20 free fermions in a polyomino of 16 squares

· · A · · · ·
· · B · · · C
· D E F G H I
J K L M N · ·
O P · · · · ·

A to P are unit squares. Spinless fermions fill the lowest 20 levels λₙ of the continuum −∇² in their union, which has hard walls. Bound each level and the total energy. Which level is sin πx sin πy?

Bounds are rounded outwards (lower ones down, upper ones up). Gaps and percentages come from the printed bounds.

With area 16, the Li–Yau bound on the sum is 2π×20²/16 ≥ 157.0. Cutting the region into rectangles, and freeing each side that isn't entirely wall, lowers every level. A rectangle's levels are π² times the sum of (half-waves/length)² along x and y:

piece | size | hard on | levels/π²
AB | 1×2 | left, right, top | 1 + (1/4)² = 17/16; 1 + (3/4)² = 25/16; too high: 1 + (5/4)² = 41/16
CI | 1×2 | right, bottom, top | (1/2)² + (1/2)² = 1/2; (1/2)² + 1 = 5/4; too high: (1/2)² + (3/2)² = 5/2
D | 1×1 | left, top | (1/2)² + (1/2)² = 1/2; too high: (1/2)² + (3/2)² = 5/2
EL | 1×2 | bottom | 0 + (1/4)² = 1/16; 0 + (3/4)² = 9/16; 1 + (1/4)² = 17/16; 0 + (5/4)² = 25/16; 1 + (3/4)² = 25/16; too high: 1 + (5/4)² = 41/16
FGMN | 2×2 | bottom, top | 0 + (1/2)² = 1/4; (1/2)² + (1/2)² = 1/2; 0 + 1 = 1; (1/2)² + 1 = 5/4; 1 + (1/2)² = 5/4; too high: 1 + 1 = 2
H | 1×1 | bottom, top | 0 + 1 = 1; too high: 1 + 1 = 2
JKOP | 2×2 | left, bottom | (1/4)² + (1/4)² = 1/8; (1/4)² + (3/4)² = 5/8; (3/4)² + (1/4)² = 5/8; (3/4)² + (3/4)² = 9/8; too high: (1/4)² + (5/4)² = 13/8

Hard partitions raise every level:

piece | size | levels/π²
AB, CI | 1×2 | 1 + (1/2)² = 5/4; 1 + 1 = 2; too high: 1 + (3/2)² = 13/4
DEFGKLMN | 4×2 | (1/4)² + (1/2)² = 5/16; (1/2)² + (1/2)² = 1/2; (3/4)² + (1/2)² = 13/16; (1/4)² + 1 = 17/16; (1/2)² + 1 = 5/4; 1 + (1/2)² = 5/4; (3/4)² + 1 = 25/16; (5/4)² + (1/2)² = 29/16; 1 + 1 = 2; (1/4)² + (3/2)² = 37/16; (1/2)² + (3/2)² = 5/2; (3/2)² + (1/2)² = 5/2; too high: (5/4)² + 1 = 41/16
H, J | 1×1 | 1 + 1 = 2; too high: 1 + 2² = 5
OP | 2×1 | (1/2)² + 1 = 5/4; 1 + 1 = 2; too high: (3/2)² + 1 = 13/4

Crouzeix–Raviart levels μₙ on triangles of diameter at most h give 1/λₙ ≤ 1/μₙ + (0.1893h)² (Liu). This proves λ₂₅ ≥ 26.7, which lets the Lehmann–Goerisch method turn 24 piecewise polynomial Ritz functions into lower bounds. Level by level, there are four lower bounds and two upper ones:

n | ≥ cut | ≥ enclosing 7×5 box | ≥ Liu | ≥ Lehmann | ≤ Ritz | ≤ partitioned
1 | 0.61 | 0.59 | 2.70 | 2.73244 | 2.73246 | 3.09
2 | 1.23 | 1.20 | 3.98 | 4.02381 | 4.02383 | 4.94
3 | 2.46 | 1.78 | 5.16 | 5.20213 | 5.20215 | 8.02
4 | 4.93 | 2.20 | 7.53 | 7.61070 | 7.61073 | 10.49
5 | 4.93 | 2.38 | 8.67 | 8.80482 | 8.80488 | 12.34
6 | 4.93 | 3.39 | 9.30 | 9.45240 | 9.45246 | 12.34
7 | 5.55 | 3.61 | 10.79 | 10.95232 | 10.95238 | 12.34
8 | 6.16 | 3.75 | 11.17 | 11.29486 | 11.29491 | 12.34
9 | 6.16 | 4.35 | 11.51 | 11.65397 | 11.65403 | 12.34
10 | 9.86 | 4.80 | 12.02 | 12.17894 | 12.17899 | 15.43
11 | 9.86 | 5.36 | 13.24 | 13.42924 | 13.42931 | 17.89
12 | 10.48 | 5.43 | 13.48 | 13.65695 | 13.65699 | 19.74
13 | 10.48 | 6.51 | 15.53 | 15.77876 | 15.77883 | 19.74
14 | 11.10 | 6.61 | 16.12 | 16.39345 | 16.39359 | 19.74
15 | 12.33 | 6.77 | 17.07 | 17.38199 | 17.38214 | 19.74
16 | 12.33 | 7.12 | 18.06 | 18.38674 | 18.38690 | 19.74
17 | 12.33 | 7.64 | 19.35 | 19.73919 | 19.73922 | 19.74
18 | 15.42 | 8.12 | 20.79 | 21.24880 | 21.24984 | 22.83
19 | 15.42 | 8.58 | 21.12 | 21.57524 | 21.57624 | 24.68
20 | 15.42 | 8.83 | 21.89 | 22.39259 | 22.39484 | 24.68

Below, bracketing sums the cut and partitioned columns, and the finer Liu row and the last row sum theirs. The other rows are separate runs. Rows with a polynomial degree use Lehmann–Goerisch and Ritz, on meshes that are plain or graded towards the re-entrant corners. Liu's totals are compared with the last upper bound.

method | size | total ≥ | total ≤ | gap/upper | time
bracketing | 7 and 6 pieces | 171 | 313 | 45% | –
Liu, h = 0.50 | 358 edges | 211.6 | – | 20% | 50 ms
Liu, h = 0.13 | 6040 edges | 259.4 | – | 1.7% | 0.8 s
degree 2 | 103 functions | no bound, as Ritz value 24 is 30.63 | 289.8 | – | 9 ms
degree 3 | 250 functions | 246 | 266 | 7.5% | 40 ms
degree 3, graded | 862 functions | 258.6 | 264.5 | 2.2% | 90 ms
degree 5, graded | 4216 functions | 263.8893 | 263.8948 | 0.0021% | 0.5 s

The function sin πx sin πy vanishes on every grid line, so 2π² = 19.739… is an exact level. Only the enclosure of λ₁₇ contains it, so it is that level, and simple. It has 16 nodal domains, where Courant's theorem allows 17.